Handy–Bessis bounds for the well exp(2x) − 15 exp(x) + exp(−x)

A particle on the whole line has H = ½p² + V, with V = exp(2x) − 15 exp(x) + exp(−x) and ħ = m = 1. Bound the lowest level, E₀.

Bounds, including derived ones, are rounded outwards (lower ones down, upper ones up). Widths and widening factors come from the printed numbers.

In z = eˣ the potential is z² − 15z + z⁻¹, and a prime is d/dx = z d/dz. The lowest state has no node, so μₜ = ∫zᵗψ dx are the moments of a positive measure. For a test function h, (H − E)h = R with
  R = −0.5h″ + (z² − 15z + z⁻¹ − E)h.
At E = E₀, ∫Rψ dx = 0. Taking h = zᵗ for any integer t gives
  μₜ₊₂ − 15μₜ₊₁ − [0.5t² + E]μₜ + μₜ₋₁ = 0
With μ₀ = 1, in terms of E, μ₁ and μ₋₁,
  μ₂ = E + 15μ₁ − μ₋₁
  μ₋₂ = 15 − μ₁ + 0.5μ₋₁ + Eμ₋₁
  μ₃ = −1 + 15E + 225.5μ₁ + Eμ₁ − 15μ₋₁
  μ₋₃ = 29 + 15E − 2μ₁ − Eμ₁ + 16μ₋₁ + 2.5Eμ₋₁ + E²μ₋₁

Their Hankel matrix must be positive, also when weighted by z. Where that fails, some h has R > 0, which the integral above forbids at E₀. At E = −54,
  h = 0.02z² − 0.7z + 8.14 − 34z⁻¹ + 50z⁻² + z⁻³
  h″ = 0.08z² − 0.7z − 34z⁻¹ + 200z⁻² + 9z⁻³
  R = 0.02z⁴ − z³ + 19.68z² − 193.53z + 998.86 − 2559.86z⁻¹ + 2551z⁻² + 99.5z⁻³ + z⁻⁴
R is positive for z > 0, with minimum 0.064 at z ≈ 7.52. As h > 0 too, the local energy E + R/h exceeds E, and E₀ > −54 (Barta).
At E = −52.6,
  h = 0.000002z³ + 0.00004z² − 0.0031z + 0.04861 − 0.3175z⁻¹ + 1.02z⁻² − 1.6z⁻³ + z⁻⁴
  h″ = 0.000018z³ + 0.00016z² − 0.0031z − 0.3175z⁻¹ + 4.08z⁻² − 14.4z⁻³ + 16z⁻⁴
  R = 0.000002z⁵ + 0.00001z⁴ − 0.0036038z³ + 0.097136z² − 1.20812z + 8.336286 − 33.39314z⁻¹ + 76.2945z⁻² − 90.94z⁻³ + 43z⁻⁴ + z⁻⁵
R is positive for z > 0, with minimum 1.1×10⁻⁵ at z ≈ 7.29. Also h > 0, so E₀ > −52.6.
At E = −42,
  h = 0.001z³ − 0.06z² + 1.35z − 13.6 + 61.4z⁻¹ − 126z⁻² + 100z⁻³ + z⁻⁴
  h″ = 0.009z³ − 0.24z² + 1.35z + 61.4z⁻¹ − 504z⁻² + 900z⁻³ + 16z⁻⁴
  R = 0.001z⁵ − 0.075z⁴ + 2.2875z³ − 36.249z² + 321.365z − 1616.85 + 4524.5z⁻¹ − 6477.6z⁻² + 3609z⁻³ + 134z⁻⁴ + z⁻⁵
R is positive for z > 0, with minimum 0.038 at z ≈ 3.96. Here h changes sign at z ≈ 3.67 and 12.3. Kept only where h < 0, so that hR < 0, the test function is a trial state of energy below E, so E₀ < −42.
The table has the best bounds found as more moments are used, each with an exactly checked h. Diagonalization guides the search for E. The interval's width is relative to the first excitation energy, E₁ − E₀ ≈ 9.64.

moments | matrix size | E₀ | width | seconds
z⁻² to z² | 3 | ≥ −56.2 | — | 0.02
z⁻³ to z³ | 4 | ≥ −56.0 | — | 0.03
z⁻⁴ to z⁴ | 5 | ≥ −53.2 | — | 0.04
z⁻⁵ to z⁵ | 6 | [−52.5, −44.7] | 0.81 | 0.06
z⁻⁶ to z⁶ | 7 | [−52.2, −49.3] | 0.30 | 0.06
z⁻⁷ to z⁷ | 8 | [−51.39, −49.3] | 0.22 | 0.07
z⁻⁸ to z⁸ | 9 | [−51.38, −50.66] | 0.075 | 0.09
z⁻¹⁰ to z¹⁰ | 11 | [−51.05, −50.74] | 0.032 | 0.1
z⁻¹² to z¹² | 13 | [−50.952, −50.875] | 0.0080 | 0.2
z⁻¹⁴ to z¹⁴ | 15 | [−50.949, −50.909] | 0.0041 | 0.2
z⁻¹⁶ to z¹⁶ | 17 | [−50.930, −50.9213] | 9.0×10⁻⁴ | 0.3

With moments from z⁻⁸ to z⁸: leaving out the matrix weighted by z widens the interval to [−51.52, −50.66], by a factor of 1.19.

Let E* be the lowest level for V = exp(2x) − 7.5 exp(x) + exp(−x). With test functions h,
  R = −0.5h″ + (z² − 7.5z + z⁻¹ − E)h
  μₜ₊₂ − 7.5μₜ₊₁ − [0.5t² + E]μₜ + μₜ₋₁ = 0
  μ₂ = E + 7.5μ₁ − μ₋₁
  μ₋₂ = 7.5 − μ₁ + 0.5μ₋₁ + Eμ₋₁
  μ₃ = −1 + 7.5E + 56.75μ₁ + Eμ₁ − 7.5μ₋₁
At E = −13,
  h = 0.3z² − 6z + 37 − 60z⁻¹ + 40z⁻² + z⁻³
  h″ = 1.2z² − 6z − 60z⁻¹ + 160z⁻² + 9z⁻³
  R = 0.3z⁴ − 8.25z³ + 85.3z² − 412.2z + 965 − 1012z⁻¹ + 372.5z⁻² + 48.5z⁻³ + z⁻⁴
R is positive for z > 0, with minimum 0.60 at z ≈ 3.76. Also h > 0, so E* > −13.
Moments from z⁻¹⁶ to z¹⁶ put E* in [−11.220, −11.2057], and E* − E₀ in [39.7013, 39.7243].